Thermal correlation of the spin-½ XY ferromagnet on the triangular tube at T = 6

The infinite triangular tube has sites A, B and C in each cell (x). The bonds are A–A(1), A–B, A–C, B–B(1), B–C, C–C(1) and their translates, where a bare letter means cell 0. Each site has Pauli matrices X, Y, Z, and H is the sum of −XᵢXⱼ − YᵢYⱼ over bonds. Bound ⟨X₁X₂⟩, where spin 1 is on A and spin 2 is on A(1), in any equilibrium state at temperature T = 6 that has all of H's symmetries.

Bounds are rounded outwards (lower ones down, upper ones up), unless marked "about". Gaps come from the printed numbers.

In equilibrium no local operator a can lower the free energy, which gives the energy–entropy balance ⟨a†[H,a]⟩/T ≥ ⟨a†a⟩ ln(⟨a†a⟩/⟨aa†⟩). The right side is convex, and so at least its tangent (1 + t)⟨a†a⟩ − c⟨aa†⟩ whenever c ≥ eᵗ.

Number the nearby sites 3 = A(−1), 4 = B, 5 = C, 6 = A(2), 7 = B(1), 8 = C(1). Then [H, X₁] = 2iZ₁Y₂ + 2iZ₁Y₃ + 2iZ₁Y₄ + 2iZ₁Y₅ and [H, Z₁] = 2iY₁X₂ + 2iY₁X₃ − 2iX₁Y₂ − 2iX₁Y₃ + 2iY₁X₄ − 2iX₁Y₄ + 2iY₁X₅ − 2iX₁Y₅, and so on. Symmetry, with complex conjugation, reduces the averages needed below to m₁ = ⟨X₁X₂⟩, m₂ = ⟨Z₁Z₂⟩, m₃ = ⟨X₁X₄⟩, m₄ = ⟨X₂X₃⟩, m₅ = ⟨X₂X₄⟩, m₆ = ⟨Z₁Z₄⟩ and m₇ = ⟨Z₂Z₄⟩. Each inequality is scaled to whole numbers.

For a lower bound:
a = Z₂ − iX₁Y₂ + iY₁X₂ − Z₁ has ⟨a†a⟩ = 4 − 8m₁ − 4m₂, ⟨aa†⟩ = 4 + 8m₁ − 4m₂ and ⟨a†[H,a]⟩ = −16 + 48m₁ + 16m₂ + 32m₃ − 16m₄ − 32m₅, and with t = 1, c = 11/4 gives 1 + 138m₁ − m₂ + 16m₃ − 8m₄ − 16m₅ ≥ 0.
The positive operator (1 + X₂X₄)(1 − X₁X₄) gives 1 − m₁ − m₃ + m₅ ≥ 0.
The positive operator (1 + X₂X₃)(1 + X₁X₃) gives 1 + 2m₁ + m₄ ≥ 0.
Added with weights 1, 15, 8, these make 24 + 139m₁ − m₂ + m₃ − m₅ ≥ 0. As no m exceeds 1 in size, m₁ ≥ −27/139, about −0.194.

For an upper bound:
a = X₂ + X₁ + iY₁Z₂ + iZ₁Y₂ has ⟨a†a⟩ = 4 + 8m₁ − 4m₂, ⟨aa†⟩ = 4 + 4m₂ and ⟨a†[H,a]⟩ = 8 + 32m₁ − 8m₂ + 32m₃ + 16m₄ + 32m₅, and with t = 3/2, c = 9/2 gives 7 − 11m₁ + 20m₂ + 4m₃ + 2m₄ + 4m₅ ≥ 0.
a = Z₂ + iX₁Y₂ − iY₁X₂ − Z₁ has ⟨a†a⟩ = 4 + 8m₁ − 4m₂, ⟨aa†⟩ = 4 − 8m₁ − 4m₂ and ⟨a†[H,a]⟩ = 16 + 48m₁ − 16m₂ + 32m₃ + 16m₄ + 32m₅, and with t = 2, c = 15/2 gives 31 − 114m₁ − 31m₂ + 8m₃ + 4m₄ + 8m₅ ≥ 0.
The positive operator (1 + Z₂Z₄)(1 + Z₁Z₄) gives 1 + m₂ + m₆ + m₇ ≥ 0.
The positive operator (1 − X₂X₄)(1 − Y₂Y₄) gives 1 − 2m₅ − m₇ ≥ 0.
The positive operator (1 − X₁X₄)(1 − Y₁Y₄) gives 1 − 2m₃ − m₆ ≥ 0.
Added with weights 5, 4, 24, 24, 24, these make 231 − 511m₁ + 4m₃ + 26m₄ + 4m₅ ≥ 0. As no m exceeds 1 in size, m₁ ≤ 265/511, about 0.519.

Imposing this for every a on k connected sites, at 12 equally spaced t up to ±1.1, with stationarity and positive density matrices on k + 1 sites, is a semidefinite program. Gaps are relative to a 14-site cluster's uncertified 0.17.
k | shapes of k sites | unknown averages | m₁ ≥ | m₁ ≤ | gap | time
1 | 1 | 4 | −1.000 | 1.000 | 1176% | 0.1 s
2 | 2 | 8 | 0.009 | 0.411 | 236% | 0.2 s
3 | 3 | 74 | 0.055 | 0.325 | 159% | 2 s

At k = 3, the range is [−0.708, 0.708] without the balance inequalities, [0.018, 0.688] with only the negative t, [0.049, 0.326] with only the positive t, and [0.051, 0.359] with four t up to ±0.9. Leaving out stationarity changes neither end by as much as 0.001. At other temperatures, with the t spaced to suit, it is [0.035, 0.049] at T = 24, [0.054, 0.117] at T = 12, [0.005, 0.652] at T = 3 and [−0.006, 0.692] at T = 3/2.